Five impenetrable particles of unequal masses

Point particles of masses 1, 3, 2, 2 and 3 keep that order in a hard box of length 1. H = −Σ(1/mᵢ)∂ᵢ², and ψ vanishes at every contact, so this is a billiard in a 5-simplex. Bound its ground energy E, in units of π².

Bounds are rounded outwards (lower ones down, upper ones up). Percentages come from the printed bounds.

Equal masses m are free fermions with E = 55/m, and adding mass lowers E, so 55/3 ≤ E ≤ 55.

Let s₀, …, s₅ be the gaps. Their product φ is positive, and its local energy Hφ/φ, whose minimum is a lower bound (Barta), is 2/(s₀s₁) + 2/(3s₁s₂) + 1/(s₂s₃) + 1/(s₃s₄) + 2/(3s₄s₅). Apply AM–GM with the weights (8, 3, 5, 4, 5)/25. The resulting monomial is least at s = (8, 11, 8, 9, 9, 5)/50, so π²E ≥ 8×25³/(5⁵·8²⁸·9²¹·10⁵·11¹¹·15⁵)^(1/25), or E ≥ 18.04.

Dropping the kinetic energy of every (k + 1)-th particle turns it into a wall that may stand anywhere. A block between walls costs e/length², and by Hölder the blocks together cost at least (Σ∛e)³. Unequal blocks are triangles and tetrahedra, certified by finite elements. Their e and all cube roots are rounded down.

k | frozen particles | blocks' masses and e | cost
1 | 1, 3, 5 | (3) 1/3; (2) 1/2 | (0.693 + 0.793)³ ≥ 3.281
1 | 2, 4 | (1) 1; (2) 1/2; (3) 1/3 | (1 + 0.793 + 0.693)³ ≥ 15.36
2 | 1, 4 | (3, 2) 2.062; (3) 1/3 | (1.272 + 0.693)³ ≥ 7.587
2 | 2, 5 | (1) 1; (2, 2) 5/2 | (1 + 1.357)³ ≥ 13.09
2 | 3 | (1, 3) 3.111; (2, 3) 2.062 | (1.459 + 1.272)³ ≥ 20.36
3 | 1, 5 | (3, 2, 2) 6.125 | (1.829)³ ≥ 6.118
3 | 2 | (1) 1; (2, 2, 3) 6.125 | (1 + 1.829)³ ≥ 22.64
3 | 3 | (1, 3) 3.111; (2, 3) 2.062 | (1.459 + 1.272)³ ≥ 20.36
3 | 4 | (1, 3, 2) 8.346; (3) 1/3 | (2.028 + 0.693)³ ≥ 20.14

Each particle moves in k of its k + 1 rows, so E ≥ 3.281 + 15.36 ≥ 18.64, E ≥ (7.587 + 13.09 + 20.36)/2 ≥ 20.51 and E ≥ (6.118 + 22.64 + 20.36 + 20.14)/3 ≥ 23.08. From above, try Πsᵃ, with a power a for each gap.

gap | adjacent Σ1/m | a | Σ(1/m)/(2a − 1) | mean s
s₀ | 1 | 3/2 | 1/2 | 4/23.5 = 0.170
s₁ | 1 + 1/3 = 4/3 | 7/4 | 8/15 | 4.5/23.5 = 0.191
s₂ | 1/3 + 1/2 = 5/6 | 3/2 | 5/12 | 4/23.5 = 0.170
s₃ | 1/2 + 1/2 = 1 | 3/2 | 1/2 | 4/23.5 = 0.170
s₄ | 1/2 + 1/3 = 5/6 | 3/2 | 5/12 | 4/23.5 = 0.170
s₅ | 1/3 | 1 | 1/3 | 3/23.5 = 0.128

With Σ(2a + 1) = 23.5 and the fourth column's sum, Dirichlet's integral gives π²E ≤ 22.5×21.5×(27/10)/4. A polynomial factor improves on it:

degree | terms | E ≤ | excess over 23.08 | time
0 | 1 | 33.09 | 43% | 5 ms
1 | 6 | 33.01 | 43% | 5 ms
2 | 21 | 30.35 | 31% | 6 ms
3 | 56 | 29.85 | 29% | 8 ms

So 23.08 ≤ E ≤ 29.85, where the lower bound is that of k = 3. The last trial state has the mean gaps (0.173, 0.193, 0.168, 0.177, 0.166, 0.123).